Certified correlations of a spin-½ Heisenberg strip with two sites, three triangles and one square per cell

Each cell n ∈ ℤ has spins aₙ and bₙ of length ½ (ħ = 1), and

H = Σₙ [aₙ·bₙ + bₙ·aₙ₊₁ + aₙ·aₙ₊₁ + aₙ·bₙ₊₁ + bₙ·aₙ₊₂].

Bound the mean of O = aₙ·bₙ₊₂, averaged over n, in every ground state, and then other correlations.

Bounds are rounded outwards (lower ones down, upper ones up). Widths come from the printed bounds.

The spectrum of O runs from −0.75 to 0.25. A matrix-product state of bond dimension χ = 48 has energy at most U = −1.1568 per cell. A ground state of H is a trial state for H + tΣₙO, so if that operator's energy is at least L(t), then t⟨O⟩ ≥ L(t) − U.

For t = 2, that operator is the sum of the translates of

K = 0.75 a₁·b₁ − 0.25 a₂·b₂ + 0.5 a₃·b₃ + 0.75 b₁·a₂ + 0.25 b₂·a₃ + 0.25 a₁·a₂ + 0.75 a₂·a₃ + 0.5 a₁·b₂ + 0.5 a₂·b₃ + b₁·a₃ + 2 a₁·b₃.

The sectors of K begin at −2.469 for total spin 0, −2.472 for 1, −1.007 for 2 and 1.75 for 3. So ⟨O⟩ ≥ (−2.472 + 1.1568)/2 ≥ −0.658.

Averaged over translations, any state's density matrix on the consecutive sites a₁, b₁, a₂, b₂, a₃, b₃, a₄, b₄, a₅, b₅ (written a₁…b₅) has equal marginals on its first and last eight spins. Minimizing the energy over all such matrices, at round values of t picked with hindsight from the optimization below, gives:

t | L(t) | ⟨O⟩
−2 | −1.342 | ≤ 0.093
−1 | −1.148 | ≤ −0.008
−0.5 | −1.160 | ≤ 0.007
0.5 | −1.346 | ≥ −0.379
1 | −1.501 | ≥ −0.345
2 | −1.932 | ≥ −0.388

With t optimized for each side, and shown rounded, the interval closes as follows. Each row rests on separate certificates, which are not printed. Widths are fractions of the operator's spectral range.

best cluster tried of each length, by L(0) | L(0) | best t (lower, upper) | ⟨O⟩ | width | time
a₁…b₃ | −1.584 | 2.2, −3.56 | −0.656 to 0.233 | 89% | 0.07 s
a₁…a₄ | −1.25001 | 0.95, −0.5325 | −0.584 to 0.091 | 68% | 0.09 s
a₁…b₄ | −1.25001 | 0.95, −0.575 | −0.584 to 0.018 | 60% | 0.1 s
a₁…a₅ | −1.233 | 0.95, −0.68 | −0.344 to −0.013 | 33% | 0.2 s
a₁…b₅ | −1.233 | 0.95, −0.75 | −0.344 to −0.028 | 32% | 0.8 s

Without any U, a₁…b₅ allows −0.75 to 0.25; with U = −0.74999 (χ = 1), −0.582 to 0.25; with U = −0.96 (χ = 2), −0.485 to 0.175; with U = −1.089 (χ = 4), −0.403 to 0.057; with U = −1.142 (χ = 8), −0.358 to −0.008.

The same method bounds other means. The last two columns, from the density matrix that gives L(0) and from the trial state, are uncertified.

operator | spectral range | proved on a₁…b₅ | width | at L(0) | trial state
aₙ·bₙ | 1 | −0.540 to −0.110 | 43% | −0.339 | −0.347
bₙ·aₙ₊₁ | 1 | −0.540 to −0.110 | 43% | −0.339 | −0.347
aₙ·aₙ₊₁ | 1 | 0.056 to 0.25 | 19% | 0.214 | 0.218
aₙ·bₙ₊₁ | 1 | −0.580 to −0.195 | 39% | −0.384 | −0.340
bₙ·aₙ₊₂ | 1 | −0.580 to −0.195 | 39% | −0.384 | −0.340
bₙ·bₙ₊₁ | 1 | 0.083 to 0.25 | 17% | 0.214 | 0.218
aₙ·aₙ₊₂ | 1 | 0.106 to 0.25 | 14% | 0.226 | 0.188
bₙ·bₙ₊₂ | 1 | 0.102 to 0.25 | 15% | 0.226 | 0.188
aₙ·bₙ₊₂ | 1 | −0.344 to −0.028 | 32% | −0.185 | −0.153

These averages over n have consequences. The term aₙ·aₙ₊₁ has a positive mean energy, at least 0.056.